Conserved strings in a cluster–Ising model on an open chain of three sites

Each site has a spin ½ with Pauli matrices X, Y, Z, and a string is a product of these. Find the lowest eigenvalue E₀, and the next, of
  (a) H = −2X₁Z₂ − 4Z₁X₂Z₃ − 2Z₂X₃ + X₁X₂ + X₂X₃
  (b) H = −X₁Z₂ − Z₁X₂Z₃ − Z₂X₃ + 4X₁X₂ + 4X₂X₃
  (c) H = −4X₁Z₂ − Z₁X₂Z₃ − Z₂X₃ − X₁X₂ − 2X₂X₃
  (d) H = −2X₁Z₂ − 3Z₁X₂Z₃ − 2Z₂X₃ + 4X₁X₂ + 4X₂X₃

Lower bounds are rounded down. Percentages come from the rounded numbers as printed.

(a) A sum Σ aP of mutually anticommuting strings squares to Σ a², so it is at least −√(Σ a²). Splitting the terms into such groups,
  X₁X₂ − 2X₁Z₂ ≥ −√(1 + 4) = −√5
  X₂X₃ − 4Z₁X₂Z₃ ≥ −√(1 + 16) = −√17
  −2Z₂X₃ ≥ −2
and E₀ ≥ −2 − √5 − √17 ≥ −8.3592.

The independent strings q₁ = X₁X₃ and q₂ = Y₁Y₂Z₃ commute with each other and with every term, so each can be set to ±1. Since Z₁X₂Z₃ = q₂·X₁Z₂, Z₂X₃ = q₁·X₁Z₂, X₂X₃ = q₁·X₁X₂,
  H = (−2 − 4q₂ − 2q₁)X₁Z₂ + (1 + q₁)X₁X₂.
Here X₁Z₂ and X₁X₂ anticommute. In a sector their sum is traceless, and gives a square root with either sign.

Each row is a sector. Its lowest level is the constant, if any, minus the length of each vector of coefficients.
q₁ q₂ | coefficients of X₁Z₂, X₁X₂ | lowest level
+ + | (−8, 2) | −2√17 ≈ −8.246
+ − | (0, 2) | −2
− + | (−4, 0) | −4
− − | (4, 0) | −4

Each choice of the q's and of the roots' signs holds one state. So E₀ = −2√17 ≈ −8.2462, with one state. The next level is −4, and the gap is −4 + 2√17 ≈ 4.2462. The first bound was 1.4% too low.

(b) Grouping the terms,
  4X₁X₂ − X₁Z₂ ≥ −√(16 + 1) = −√17
  4X₂X₃ − Z₂X₃ ≥ −√(16 + 1) = −√17
  −Z₁X₂Z₃ ≥ −1
and E₀ ≥ −1 − 2√17 ≥ −9.2463.

As before,
  H = (−1 − q₂ − q₁)X₁Z₂ + (4 + 4q₁)X₁X₂.

q₁ q₂ | coefficients of X₁Z₂, X₁X₂ | lowest level
+ + | (−3, 8) | −√73 ≈ −8.544
+ − | (−1, 8) | −√65 ≈ −8.062
− + | (−1, 0) | −1
− − | (1, 0) | −1

Each choice of the q's and of the roots' signs holds one state. So E₀ = −√73 ≈ −8.5440, with one state. The next level is −√65, and the gap is −√65 + √73 ≈ 0.4817. The first bound was 8.2% too low.

(c) Grouping the terms,
  −X₁X₂ − Z₂X₃ ≥ −√(1 + 1) = −√2
  −4X₁Z₂ − 2X₂X₃ ≥ −√(16 + 4) = −2√5
  −Z₁X₂Z₃ ≥ −1
and E₀ ≥ −1 − √2 − 2√5 ≥ −6.8864.

As before,
  H = (−4 − q₂ − q₁)X₁Z₂ + (−1 − 2q₁)X₁X₂.

q₁ q₂ | coefficients of X₁Z₂, X₁X₂ | lowest level
+ + | (−6, −3) | −3√5 ≈ −6.708
+ − | (−4, −3) | −5
− + | (−4, 1) | −√17 ≈ −4.123
− − | (−2, 1) | −√5 ≈ −2.236

Each choice of the q's and of the roots' signs holds one state. So E₀ = −3√5 ≈ −6.7082, with one state. The next level is −5, and the gap is −5 + 3√5 ≈ 1.7082. The first bound was 2.7% too low.

(d) Grouping the terms,
  4X₁X₂ − 2X₁Z₂ ≥ −√(16 + 4) = −2√5
  4X₂X₃ − 3Z₁X₂Z₃ ≥ −√(16 + 9) = −5
  −2Z₂X₃ ≥ −2
and E₀ ≥ −7 − 2√5 ≥ −11.4722.

As before,
  H = (−2 − 3q₂ − 2q₁)X₁Z₂ + (4 + 4q₁)X₁X₂.

q₁ q₂ | coefficients of X₁Z₂, X₁X₂ | lowest level
+ + | (−7, 8) | −√113 ≈ −10.630
+ − | (−1, 8) | −√65 ≈ −8.062
− + | (−3, 0) | −3
− − | (3, 0) | −3

Each choice of the q's and of the roots' signs holds one state. So E₀ = −√113 ≈ −10.6301, with one state. The next level is −√65, and the gap is −√65 + √113 ≈ 2.5679. The first bound was 7.9% too low.